Gap at charge neutrality of a Dirac cone in an oblique superlattice with plane group p2

In the infinite plane, H = σ·p + U + mσz with p = −i∇ and

U = 0.3 C₂
m = 0.5 − 0.4 C₁
C₁ = cos y
C₂ = cos(x − y)

The coordinates are the phases of the reciprocal basis vectors b₁ and b₂, the second anticlockwise of the first, and energies are in units of ħ|b₁| times the cone's velocity. Reciprocal vectors G = (h, j) have integer entries, and |G|² = h² + 0.5hj + 1.25j². Number the bands in order as …, −1, 1, …, continuing from the bare cones. Bound Δ = min E₁(k) − max E₋₁(k). Γ is the point k = 0.

Bounds, including those on ‖W‖ and |k| below, are rounded outwards (lower ones down, upper ones up). Percentages and bounds on Δ come from the printed numbers.

Term-by-term estimates bound the two entries of W = U + mσz: −0.2 ≤ 0.5 − 0.4 C₁ + 0.3 C₂ ≤ 1.2 and −1.2 ≤ −0.5 + 0.4 C₁ + 0.3 C₂ ≤ 0.2. So ‖W‖ ≤ 1.2.

H has no lowest level, so a truncated matrix A gives no bound by itself. In the window |E| < 0.75, and for |k| ≤ 0.679, an omitted wave keeps a margin d = |G| − 0.679 − 1.2 − 0.75. If every d is positive, the omitted block of H − E has an inverse between ±1/d, even while W is being switched on. So by the Schur complement, with N states kept, bands −1 and 1 lie between levels N/2 and N/2 + 1 of A − R and the same levels of A + R, where R = Σ W|p⟩⟨p|W/d over the omitted states. A bound counts only if it falls inside the window. Where a coarse search puts the edges:

states | least d | E₋₁ at (0, 0), in A | certified | E₁ at (0, 0), in A | certified
18 | (√4 − 0.679) − 1.95 ≈ −0.63 | −0.4206 | no bound | 0.4206 | no bound
46 | (√8.75 − 0.679) − 1.95 ≈ 0.33 | −0.42092 | [−0.42099, −0.42084] | 0.42092 | [0.42084, 0.42099]

In A, E₋₁ is too high with 18 states, and E₁ is too low with 18 states. The lattice's symmetries, with the spin turned to match, leave 1/2 of the zone, a polygon with corners (5/38, −10/19), (−5/38, 10/19), (23/38, −8/19), (15/38, 8/19) and (15/38, −11/19).

k | bare cones | E₋₁ | E₁
(0, 0) | 0, 0 | [−0.421, −0.420] | [0.420, 0.421]
(1/2, 0) | −0.50, 0.50 | [−0.604, −0.603] | [0.603, 0.604]
(0, 1/2) | −0.56, 0.56 | [−0.529, −0.527] | [0.527, 0.529]
(1/2, −1/2) | −0.66, 0.66 | [−0.653, −0.650] | [0.650, 0.653]
(5/38, −10/19) | −0.57, 0.57 | [−0.543, −0.541] | [0.541, 0.543]
(23/38, −8/19) | −0.68, 0.68 | [−0.633, −0.630] | [0.630, 0.633]

A is affine in k. On a triangle, the top Ritz value of A + R in the centre's states up to band −1 is convex, and so greatest at a corner. Six triangles give E₋₁ ≤ −0.367:

corners | top Ritz value there
(−5/76, 5/19), (−5/38, 10/19), (15/76, 4/19) | −0.465, −0.513, −0.462
(0, 0), (−5/76, 5/19), (15/76, 4/19) | −0.390, −0.456, −0.476
(5/38, −10/19), (0, 0), (15/38, 8/19) | −0.367, −0.391, −0.437
(5/38, −10/19), (23/38, −8/19), (15/38, −11/19) | −0.503, −0.601, −0.627
(5/38, −10/19), (23/38, −8/19), (15/38, 8/19) | −0.409, −0.594, −0.395
(15/76, 4/19), (−5/38, 10/19), (15/38, 8/19) | −0.484, −0.471, −0.591

For E₁, add to A − R a large multiple of the projector on the centre's states up to band −1. By its rank, the least eigenvalue is still at most the level that bounds E₁. That is concave, and so least at a corner. Six triangles give E₁ ≥ 0.364:

corners | least eigenvalue there
(−5/76, 5/19), (−5/38, 10/19), (15/76, 4/19) | 0.465, 0.513, 0.462
(0, 0), (−5/76, 5/19), (15/76, 4/19) | 0.389, 0.455, 0.476
(5/38, −10/19), (0, 0), (15/38, 8/19) | 0.364, 0.390, 0.434
(5/38, −10/19), (23/38, −8/19), (15/38, −11/19) | 0.502, 0.601, 0.627
(5/38, −10/19), (23/38, −8/19), (15/38, 8/19) | 0.407, 0.593, 0.390
(15/76, 4/19), (−5/38, 10/19), (15/38, 8/19) | 0.483, 0.470, 0.590

Conversely, E₋₁ ≥ −0.42099 at Γ and E₁ ≤ 0.42099 there too, so Δ ≤ 0.84198. The slack is the distance to that, as a share of its size. Now bisect the worst cell repeatedly, each half keeping its parent's bound if that is better.

triangles | max E₋₁ ≤ | min E₁ ≥ | Δ ≥ | slack | time
6 + 6 | −0.367 | 0.364 | 0.731 | 13% | 67 ms
24 + 24 | −0.4165 | 0.4165 | 0.8330 | 1.1% | 0.3 s
100 + 100 | −0.42084 | 0.42084 | 0.84168 | 0.036% | 1.1 s

So 0.84168 ≤ Δ ≤ 0.84198. Discarding the cells whose bounds rule them out puts the maximum within 0.027 of Γ and the minimum within 0.027 of Γ, up to symmetry.